A donor at the edge of a square quantum well

An electron between hard walls at z = 0 and 0.5 has H = ½p² − 1/r, with r measured from z = 0 on the axis, in effective atomic units. In the continuum, enclose E, the lowest level with L_z = 0, measured from 2π².

Bounds are rounded outwards (lower ones down, upper ones up), with the costs Δ rounded down, and θ and the lowest K up. Percentages come from the printed bounds, and the one after “at most” is rounded up.

With ρ the distance in the plane, 1/r ≤ 1/ρ gives the two-dimensional level n = 1/2, E ≥ −2.

Subband n is sin(nπz/0.5). The next six subbands, 2, 3, 4, 5, 6 and 7, cost 3, 8, 15, 24, 35 and 48 times 2π² more than the lowest, or at least Δ = 59.2, 157, 296, 473, 690 and 947. Hydrogen's ground state gives ⟨1/r⟩ ≤ √(2⟨K⟩) for the whole kinetic energy K. The ratio of that bound to K's excess over the threshold falls as K grows. So in the higher subbands it is greatest at their lowest K, about 79, where it's √158/59.2 ≤ θ = 0.22. So 0.78Δ is left after the attraction. Let V(ρ) be the elements of 1/r from the lowest subband, with V₁ the diagonal one. Keeping that subband alone, the planar well of depth V₁ bounds E from above. Completing a square with each higher subband's remaining cost gives the deeper well W = V₁ + ΣV²/(0.78Δ), which bounds it from below. The table shows three of the V. Its W sums five, unrounded, and charges the rest of the variance to the sixth Δ.
ρ | 1/ρ | V₁ | V to 2 | V to 3 | V to 4 | variance of 1/r | W | 0.62/ρ + 0.563
0.02 | 50.0 | 4.80 | 2.2 | 1.2 | 0.86 | 8.1 | 4.92 | 31.6
0.03 | 33.3 | 4.73 | 2.1 | 1.1 | 0.75 | 6.7 | 4.84 | 21.2
0.06 | 16.7 | 4.46 | 1.8 | 0.76 | 0.45 | 4.0 | 4.54 | 10.9
0.1 | 10.0 | 4.08 | 1.3 | 0.44 | 0.22 | 2.1 | 4.12 | 6.76
0.2 | 5.00 | 3.21 | 0.67 | 0.088 | 0.038 | 0.46 | 3.22 | 3.66
0.3 | 3.33 | 2.57 | 0.35 | 0.0057 | 0.012 | 0.13 | 2.57 | 2.63
0.5 | 2.00 | 1.78 | 0.12 | −0.012 | 0.0052 | 0.015 | 1.78 | 1.80
0.8 | 1.25 | 1.19 | 0.037 | −0.0059 | 0.0022 | 0.0014 | 1.19 | 1.34
1 | 1.00 | 0.967 | 0.020 | −0.0035 | 0.0013 | 4.2e-4 | 0.967 | 1.18
2 | 0.500 | 0.496 | 0.0027 | −5.5e-4 | 2.1e-4 | 7.8e-6 | 0.496 | 0.873
The last column is proved to exceed W, so E ≥ −0.563 − 0.62²/(2·0.5²) ≥ −1.332. The mean squared separation along z is 0.25·(1/3 − 0.5/π²) ≈ 0.07067, so far out V₁ ≈ 1/ρ − 0.0353/ρ³.

Fine staircases put V₁'s level between −0.93861 and −0.93645, so E ≤ −0.93645. All the V² add up to the variance of 1/r in the lowest subband, so W's sum can stop after a few terms, with the remainder charged to the next Δ:
terms | next Δ | lower | gap/binding | seconds
0 | 59.2 | −0.94137 | 0.53% | 0.7
1 | 157 | −0.94113 | 0.50% | 0.7
2 | 296 | −0.94110 | 0.50% | 0.7
3 | 473 | −0.94110 | 0.50% | 0.8
5 | 947 | −0.94109 | 0.50% | 0.8
So one subband misses at most 0.50% of the binding energy, which is taken at the upper bound. The staircases' own error is 47% of the last gap.

The one-subband state has ⟨ρ⟩ ≈ 0.887 and ⟨V₁⟩ ≈ 1.47, and ⟨V²⟩/Δ is 0.11/59.2 ≈ 0.0019 for 2, 0.011/157 ≈ 7.0e-5 for 3, 0.0039/296 ≈ 1.3e-5 for 4, 0.0014/473 ≈ 3.0e-6 for 5 and 7.0e-4/690 ≈ 1.0e-6 for 6 (uncertified).

Scaling the whole geometry, with each E measured from its own subband:
width | θ | lower | upper | gap/binding
0.15 | 0.064 | −1.40561 | −1.40356 | 0.15%
0.3 | 0.13 | −1.14454 | −1.14139 | 0.28%
0.4 | 0.18 | −1.02988 | −1.02599 | 0.38%
0.5 | 0.22 | −0.94109 | −0.93645 | 0.50%
0.6 | 0.26 | −0.86970 | −0.86426 | 0.63%